Lowest level of a quantum-well structure with 500 meV barriers

In this cross-section the outer rectangles reach to infinity. The inner columns are 4, 3 and 5 nm wide, and the inner rows, from the top, 4 and 5 nm high.

  1    2    3    4    5
  6   [7]  [8]  [9] [10]
 11   12  [13] [14]  15
 16   17  [18]  19   20

Brackets mark the well material, with V = 0 and effective mass m = 0.04. Elsewhere V = 500 meV and m = 0.08. Bound the lowest level E of −∇·c∇ + V in the plane, where c = (38.1/m) meV·nm², and its binding energy below the continuum of the quantum wells. Then bound the probabilities of some well-occupied rectangles.

Bounds, including those on the binding energy and probabilities, are rounded outwards (lower ones down, upper ones up). Gaps, binding energies and the probabilities' ranges come from the printed bounds.

In meV and nm, c = 952.5 in the well and 476.3 outside. Motion along any one column or row costs at least that line's one-dimensional lowest level ε.

line | well widths | ε ≥
column 1, 6, 11, 16 | no well | 500
column 2, 7, 12, 17 | 4 nm | 156
column 3, 8, 13, 18 | unbounded | 0
column 4, 9, 14, 19 | 9 nm | 57
column 5, 10, 15, 20 | 4 nm | 156
row 1, 2, 3, 4, 5 | no well | 500
row 6, 7, 8, 9, 10 | unbounded | 0
row 11, 12, 13, 14, 15 | 8 nm | 67.1
row 16, 17, 18, 19, 20 | 3 nm | 207

The outermost lines put the continuum's edge between 156.082 and 156.083. With ε as the potential along the other axis, and the smaller c throughout, the adiabatic bound is E ≥ 65.7 by columns and 69.4 by rows. Hard walls around an 8×9 nm rectangle give E ≤ 952.5×145π²/5184 ≤ 263.0, too high to show binding.

Hersch's method gives each shared border its own number p, and adds p∫ψ² over that border to the energy on one side and −p∫ψ² on the other, which changes nothing in total. Each rectangle then separates into intervals with these Robin coefficients at their ends (c∂ψ/∂n + pψ = 0), and E is at least the lowest rectangle's level. The table gives each interval's two coefficients and its ground state, with rounded constants and coordinates measured within the rectangle, and adds up the exact levels, each rounded down.

rectangle | x ends: ground state | y ends: ground state | level ≥
1 | (open, −300): exp(0.630x) | (−310, open): exp(−0.651y) | 500 − 189.0 − 201.8 = 109.2
2 | (300, −60): sin(0.166x + 0.26) | (−440, open): exp(−0.924y) | 500 + 13.1 − 406.6 = 106.5
3 | (60, −20): cos(0.145x − 0.72) | (−440, open): exp(−0.924y) | 500 + 9.9 − 406.6 = 103.3
4 | (20, 70): cos(0.182x − 0.23) | (−440, open): exp(−0.924y) | 500 + 15.6 − 406.6 = 109.0
5 | (−70, open): exp(−0.147x) | (−430, open): exp(−0.903y) | 500 − 10.3 − 388.3 = 101.4
6 | (open, −490): exp(1.03x) | (380, 310): sin(0.488y + 0.55) | 500 − 504.2 + 113.2 = 109.0
7 | (490, −190): sinh(0.130x + 0.26) | (180, 440): cos(0.353y − 0.49) | −16.2 + 118.4 = 102.2
8 | (190, −50): cos(0.183x − 0.83) | (10, 440): sin(0.270(4−y) + 0.53) | 31.9 + 69.5 = 101.4
9 | (50, 180): cos(0.202x − 0.25) | (−10, 440): sin(0.256(4−y) + 0.51) | 38.7 + 62.4 = 101.1
10 | (−180, open): exp(−0.189x) | (260, 430): cos(0.376y − 0.63) | −34.1 + 134.6 = 100.5
11 | (open, −210): exp(0.441x) | (20, −380): cosh(0.798y + 0.053) | 500 − 92.6 − 303.6 = 103.8
12 | (210, −390): cosh(0.820x + 0.60) | (50, −180): cosh(0.387y + 0.28) | 500 − 320.0 − 71.4 = 108.6
13 | (390, −40): cos(0.276x − 0.98) | (240, −10): cos(0.179y − 0.95) | 72.3 + 30.4 = 102.7
14 | (40, 350): sin(0.235(5−x) + 0.57) | (400, 10): sin(0.225y + 0.49) | 52.8 + 48.2 = 101.0
15 | (−350, open): exp(−0.735x) | (260, −260): exp(0.546y) | 500 − 257.3 − 142.0 = 100.7
16 | (open, −430): exp(0.903x) | (open, −20): exp(0.0420y) | 500 − 388.3 − 0.9 = 110.8
17 | (430, −430): exp(0.903x) | (open, −50): exp(0.105y) | 500 − 388.3 − 5.3 = 106.4
18 | (430, 170): cos(0.413x − 0.83) | (open, −240): exp(0.252y) | 162.2 − 60.5 = 101.7
19 | (−170, 350): sinh(0.349(5−x) + 0.52) | (open, −400): exp(0.840y) | 500 − 58.2 − 336.0 = 105.8
20 | (−350, open): exp(−0.735x) | (open, −260): exp(0.546y) | 500 − 257.3 − 142.0 = 100.7

Hence E ≥ 100.5, set by rectangle 10. Subdividing tightens this. Each row below uses the optimal p on its grid for the lower bound, and Rayleigh–Ritz with piecewise biquadratic functions for the upper one. Those end in exponential tails.

parts per inner side | per open side | numbers p | lower | upper | gap/binding | time
1 | 1 | 31 | 101.7 | 112.6 | 21% | 9 ms
2 | 2 | 142 | 104.1 | 105.8 | 3.3% | 30 ms
4 | 4 | 604 | 104.88 | 105.29 | 0.81% | 70 ms
8 | 8 | 2488 | 105.12 | 105.23 | 0.22% | 0.4 s
16 | 17 | 10676 | 105.191 | 105.218 | 0.053% | 2.2 s

It binds by 50.864 to 50.892 meV (the table divides by the first), where the adiabatic bound allows 86.7 and the certificate 55.6.

Add a potential ±v where the ground state has probability P. As a trial state it gives E(±v) ≤ E ± vP, so with E ≤ 105.218, Hersch's lower bounds on E(+v) and E(−v) confine P.

place | v | E(+v) ≥ | E(−v) ≥ | proved range of P | best trial state
14 | 5 | 106.550 | 103.661 | 26.6% to 31.2% | 28.9%
9 | 5 | 106.323 | 103.895 | 22.1% to 26.5% | 24.3%
13 | 5 | 105.877 | 104.351 | 13.1% to 17.4% | 15.3%
8 | 5 | 105.741 | 104.491 | 10.4% to 14.6% | 12.5%
the barrier | 5 | 105.475 | 104.767 | 5.1% to 9.1% | 7.1%